Anharmonic zero-point energy of gallane

In dimensionless normal coordinates q ∈ ℝ⁶, without rotational and Coriolis terms, model gallane (SMILES [GaH3]) by H = Σωᵢ(pᵢ² + qᵢ²)/2 + V₃ + V₄ + 0.6Σqᵢ⁶, with pᵢ = −i∂ᵢ. In cm⁻¹, ω₁ = 1952 (Ga–H stretch), ω₂ = 1952 (Ga–H stretch), ω₃ = 1950 (Ga–H stretch), ω₄ = 756 (bend), ω₅ = 756 (bend) and ω₆ = 723 (bend), and

V₃ = −72q₁³ − 311(q₁²q₃ + q₂²q₃) + 216q₁q₂² − 63q₁q₄² + 63q₁q₅² − 125q₂q₄q₅ − 106q₃³ + 79(q₃q₄² + q₃q₅²) + 77q₃q₆²,
V₄ = 12(q₁⁴ + q₂⁴) + 23q₁²q₂² + 46(q₁²q₃² + q₂²q₃²) − 12(q₁²q₄² + q₂²q₅²) − 37(q₁²q₅² + q₂²q₄²) − 25(q₁²q₆² + q₂²q₆²) − 64q₁q₂²q₃ + 67q₂q₃q₄q₅ + 7.6q₃⁴ − 23(q₃²q₄² + q₃²q₅² + q₃²q₆²) + 3.9(q₄⁴ + q₅⁴) + 7.9q₄²q₅² + 4.8(q₄²q₆² + q₅²q₆²) + 1.6q₆⁴.

These are the leading terms, rounded, of a fit to B3LYP/def2-TZVPP gradients (dropping the other terms can break the symmetry), and the sextic wall is added by hand. Bound the lowest eigenvalue E. All claims are about this model, not about experiment.

Bounds, including any figure marked "at least", are rounded outwards (lower ones down, upper ones up), and the threshold for t is rounded up. Widths and percentages come from the printed numbers.

The wall is needed. Without it, the potential along q = t(1, 0, 0, 0, 0, 1) is 1337.5t² − 72t³ − 11.4t⁴, negative beyond t = 8.13, so a wave packet moved out there has arbitrarily low energy.

The harmonic ground state has energy 4044.5, plus ¾(24 + 7.6 + 7.8 + 1.6) + ¼(23 + 92 − 24 − 74 − 50 − 69 + 7.9 + 9.6) = 9.625 from V₄ and 6.75 from the wall. So E ≤ 4060.875. At second order, V₃'s mean slopes lower this by 352.5²/3900 = 31.86, and its three-quantum states by 14.83 (4.13 from q₁²q₃). The result, 4014.19, is no bound.

For polynomials Wᵢ(q), ‖(∂ᵢ + Wᵢ)ψ‖² ≥ 0 says that pᵢ² ≥ ∂ᵢWᵢ − Wᵢ². So E ≥ L if the potential plus Σωᵢ(∂ᵢWᵢ − Wᵢ²)/2 − L is a sum of squares. A semidefinite program finds W and Gram matrices of sizes 23, 13, 13, 13, 10, 4, 4 and 4, which are then made exact and checked. The slack is the distance from L to the best upper bound, 4015.82, relative to the 45.1 by which the harmonic state lies above that.

terms in Wᵢ | coefficients | L | slack | time
linear | 10 | 2187.6 | 4050% | 300 ms
linear, and qᵢ², qᵢ³ | 18 | 3545.3 | 1040% | 300 ms
any quadratic (without qᵢ³) | 35 | 2744.1 | 2820% | 400 ms
cubic in qᵢ and one other mode | 72 | 3957.4 | 130% | 600 ms
any cubic | 95 | 4004.7 | 25% | 500 ms

Ritz's method gives E ≤ 4029.68 with up to 2 quanta (28 states), 4015.95 with up to 4 quanta (210 states), 4015.83 with up to 6 quanta (924 states) and 4015.82 with up to 10 quanta (8008 states).

The last certificate's largest terms are

W₁ ≈ 0.994q₁ − 0.098q₁q₃ − 0.038q₁² + 0.021q₂²
W₂ ≈ 0.998q₂ − 0.107q₂q₃ + 0.086q₁q₂ − 0.028q₄q₅
W₃ ≈ 0.997q₃ − 0.127 − 0.057q₁² − 0.053q₃²
W₄ ≈ 0.989q₄ + 0.055q₃q₄ − 0.044q₂q₅ − 0.036q₁q₄
W₅ ≈ 0.988q₅ + 0.052q₃q₅ − 0.048q₂q₄ + 0.039q₁q₅
W₆ ≈ 0.994q₆ + 0.054q₃q₆ − 0.02q₁²q₆ − 0.017q₂²q₆

To first order, −311q₁²q₃ calls for 2·(−311)/5854 = −0.11 as the coefficient of q₁q₃ in W₁; the optimum has −0.098. The dual program is a relaxation: it minimizes the energy over moments of q that obey just these inequalities. The next table gives the fall in L when one Wᵢ alone is kept linear, and uncertified moments for linear W / cubic W / the best Ritz state.

mode | loss | ⟨q⟩ | ⟨q²⟩ | ⟨q⁴⟩
1 (1952) | 86 | 0.130 / 0.004 / 0.005 | 1.087 / 0.518 / 0.512 | 22.81 / 0.73 / 0.79
2 (1952) | 190 | 0 | 0.994 / 0.515 / 0.511 | 29.80 / 0.71 / 0.78
3 (1950) | 110 | 0.191 / 0.182 / 0.179 | 1.267 / 0.551 / 0.544 | 32.84 / 0.82 / 0.90
4 (756) | 2.1 | 0 | 1.022 / 0.506 / 0.503 | 31.51 / 0.78 / 0.75
5 (756) | 2.2 | 0 | 1.099 / 0.505 / 0.502 | 23.62 / 0.78 / 0.75
6 (723) | 1.3 | 0 | 0.869 / 0.510 / 0.507 | 19.29 / 0.79 / 0.77

Of the first row's slack, the second row (one-mode terms) removes 74%, and the fourth (those and pairs of modes) 97%. For this model of gallane, 4004.7 ≤ E ≤ 4015.82, a width of 0.28% of E. The harmonic value 4044.5 is too high by at least 28, and the second-order one is not excluded. With the wall raised from 0.6, the same methods give [4016, 4030] (width 14) at 1.8 and [4047, 4075] (width 28) at 6.

Gaps and ratios use the printed bounds unless stated. Intermediate decimals and uncertified values are each rounded from full precision, but the second-order result uses the printed terms. The final lower bound is the row 'any cubic', and needs its whole certificate, not just the terms printed.